Bounds on the magnetization curve of the spin-1/2 Heisenberg antiferromagnet on a modulated diamond lattice, J = (1, 1/4, 3/4, 1/2)

Spins 1/2 sit on an infinite diamond lattice with a periodic pattern of couplings. Its 3D cell has four sites (A1, A2, B1, B2), and B2(0,1,0) is B2 shifted by (0,1,0) cells. Each cell's eight bonds form four symmetry classes:
class 1, J₁ = 1: A1–A2 (making dimers)
class 2, J₂ = 1/4: A1–B1, A2–B2(0,1,0) (making dimers)
class 3, J₃ = 3/4: B1–B2(0,0,1) (making dimers)
class 4, J₄ = 1/2: A1–B1(1,0,0), A1–B1(0,1,0), A2–B2, A2–B2(−1,1,0) (making chains)
H = Σ J Sᵢ·Sⱼ − h Σ Sᶻᵢ counts each bond once, with ħ = 1. Bound the ground-state energy per site e at every h ≥ 0, and the field h* at which all spins become polarized.

Decimal bounds and ranges are rounded outwards (lower ends down, upper ends up). Gaps and the trial energy's size come from the rounded bounds.

Let c₁, c₂, c₃, c₄ be the mean of ⟨S·S⟩ over each class, and m that of ⟨Sᶻ⟩, which by site letter is m = (1/2)m(A) + (1/2)m(B). Then e = (1/4)c₁ + (1/8)c₂ + (3/16)c₃ + (1/2)c₄ − hm. A piece with total spin T has Tᶻ ≤ T, so any rising line under its levels, plotted against T, is an operator inequality in Tᶻ. Averaged over the piece's symmetry copies, it holds for these means in any state. S₁, S₂, … are a piece's spins as listed, and a sum of spins shares its letter with its quantum number.

The bond A1–A2 has levels −3/4, 1/4 at T = 0, 1, so c₁ ≥ max[−3/4, 2m(A) − 3/4].
The bond A1–B1 likewise gives c₂ ≥ max[−3/4, m(A) + m(B) − 3/4].
The bond B1–B2(0,0,1) likewise gives c₃ ≥ max[−3/4, 2m(B) − 3/4].
The bond A1–B1(1,0,0) likewise gives c₄ ≥ max[−3/4, m(A) + m(B) − 3/4].
(a) On the four-arm star {A1, A2, B1, B1(1,0,0), B1(0,1,0)}, K = S₂+S₃+S₄+S₅ and T = S₁+K give S₁·K = (1/2)T(T+1) − (1/2)K(K+1) − 3/8. Its lowest level for each T is −1, −3/2, 1 at T = 1/2, 3/2, 5/2, and Tᶻ averages to 2m(A) + 3m(B). So
  c₁ + c₂ + 2c₄ ≥ max[−3/2, 5m(A) + (15/2)m(B) − 21/4].
(b) On the three-arm star {B1, A1(−1,0,0), A1(0,−1,0), B2(0,0,1)}, K = S₂+S₃+S₄ and T = S₁+K give S₁·K = (1/2)T(T+1) − (1/2)K(K+1) − 3/8. Its lowest level for each T is −3/4, −5/4, 3/4 at T = 0, 1, 2, and Tᶻ averages to 2m(A) + 2m(B). So
  c₃ + 2c₄ ≥ max[−5/4, 4m(A) + 4m(B) − 13/4].
(c) On the two-arm star {A1, B1(1,0,0), B1(0,1,0)}, K = S₂+S₃ and T = S₁+K give S₁·K = (1/2)T(T+1) − (1/2)K(K+1) − 3/8. Its lowest level for each T is −1, 1/2 at T = 1/2, 3/2, and Tᶻ averages to m(A) + 2m(B). So
  2c₄ ≥ max[−1, (3/2)m(A) + 3m(B) − 7/4].

Minimizing e under these, with c₁ ≤ 1/4, c₂ ≤ 1/4, c₃ ≤ 1/4, c₄ ≤ 1/4, |m(A)| ≤ 1/2 and |m(B)| ≤ 1/2, gives a broken line:
h | optimal c₁, c₂, c₃, c₄ | optimal m(A), m(B) | e ≥
0 to 1/4 | −3/4, −1/4, −3/4, −1/4 | 0, 0 | −31/64
1/4 to 3/4 | −3/4, 1/4, −1/4, −1/2 | 0, 1/4 | −29/64 − (1/8)h
3/4 to 13/8 | −9/28, −11/28, −13/28, −11/28 | 3/14, 1/7 | −185/448 − (5/28)h
13/8 to 13/6 | −27/52, −17/52, −7/52, −17/52 | 3/26, 4/13 | −23/64 − (11/52)h
above 13/6 | 1/4, 1/4, 1/4, 1/4 | 1/2, 1/2 | 17/64 − (1/2)h
As e is concave in h, and its slope is at least −1/2, only the corners need proof, each by a positive combination of the inequalities:
  h = 0: e = (1/8)c₁ + (1/16)c₃ + (1/8)(c₁ + c₂ + 2c₄) + (1/8)(c₃ + 2c₄) ≥ −3/32 − 3/64 − 3/16 − 5/32 = −31/64
  h = 1/4: e = (1/16)c₁ + (1/16)(c₁ − 2m(A)) + (1/16)(c₃ − 2m(B)) + (1/8)(c₁ + c₂ + 2c₄) + (1/8)(c₃ + 2c₄) ≥ −3/64 − 3/64 − 3/64 − 3/16 − 5/32 = −31/64
  h = 3/4: e = (1/8)(c₁ − 2m(A)) + (1/8)(c₃ − 2m(B)) + (1/8)(c₄ − m(A) − m(B)) + (1/8)(c₁ + c₂ + 2c₄) + (1/16)(c₃ + 2c₄) ≥ −3/32 − 3/32 − 3/32 − 3/16 − 5/64 = −35/64
  h = 13/8: e = (3/16)(c₁ − 2m(A)) + (1/16)(c₂ − m(A) − m(B)) + (3/16)(c₃ − 2m(B)) + (3/8)(c₄ − m(A) − m(B)) + (1/16)(c₁ + c₂ + 2c₄) ≥ −9/64 − 3/64 − 9/64 − 9/32 − 3/32 = −45/64
  h = 13/6: e = (1/4)(c₁ − 2m(A)) + (1/8)(c₂ − m(A) − m(B)) + (3/16)(c₃ − 2m(B)) + (1/3)(c₄ − m(A) − m(B)) + (1/24)(4c₄ − 3m(A) − 6m(B)) ≥ −3/16 − 3/32 − 9/64 − 1/4 − 7/48 = −157/192

Trial states give upper bounds. In the cone state the spins have azimuth 0° at A1, 180° at A2, 180° at B1, 0° at B2 in every cell, and one polar angle θ. So e ≤ −(17/64) sin²θ + (17/64) cos²θ − (1/2)h cos θ, which is least at cos θ = (8/17)h, up to 1.
State 1 has A1 and B2 down and the rest up: c₁ = −1/4, c₂ = −1/4, c₃ = −1/4, c₄ = −1/4 and m = 0, so e ≤ −17/64.
State 2 has each class-1 bond at its lowest level with T = Tᶻ = 0, and the other spins up: c₁ = −3/4, c₂ = 0, c₃ = 1/4, c₄ = 0 and m = 1/4, so e ≤ −9/64 − (1/4)h.
State 3 has all spins up: c₁ = 1/4, c₂ = 1/4, c₃ = 1/4, c₄ = 1/4 and m = 1/2, so e ≤ 17/64 − (1/2)h.

The pieces are added one at a time below. Gaps are relative to 0.265, the size of the trial energy at h = 0. The last column is what the inequalities allow once e is at most the trial energy, before that is rounded.
h | e ≥ from bonds | with (a) | with (b) | with (c) | e ≤ | gap | m over its saturated value
0 | −0.797 | −0.547 | −0.485 | −0.485 | −0.265 (state 1) | 83% | ≤ 0.51
0.5 | −0.797 | −0.579 | −0.516 | −0.516 | −0.295 (cone) | 83% | ≤ 0.63
1 | −0.797 | −0.610 | −0.592 | −0.592 | −0.390 (state 2) | 76% | ≤ 0.74
1.5 | −0.797 | −0.685 | −0.681 | −0.681 | −0.530 (cone) | 57% | 0.07 to 0.87
2 | −0.797 | −0.797 | −0.797 | −0.783 | −0.736 (cone) | 18% | 0.30 to 0.98

Above h = 13/6 the lower bound equals the polarized state's energy, so h* ≤ 13/6. The cone is lower than that state up to h = 17/8. Small tilts εu, with u = 5, −5, −4, 4 on A1, A2, B1, B2, do better. As Σ(uᵢ − uⱼ)² is 100, 162, 64 and 324 by class, they change a cell's energy by ε²/2 times hΣSᵢuᵢ² − ΣJSᵢSⱼ(uᵢ − uⱼ)² = 41h − 701/8, which is negative for h < 701/328. So 2.137 ≤ h* ≤ 2.167.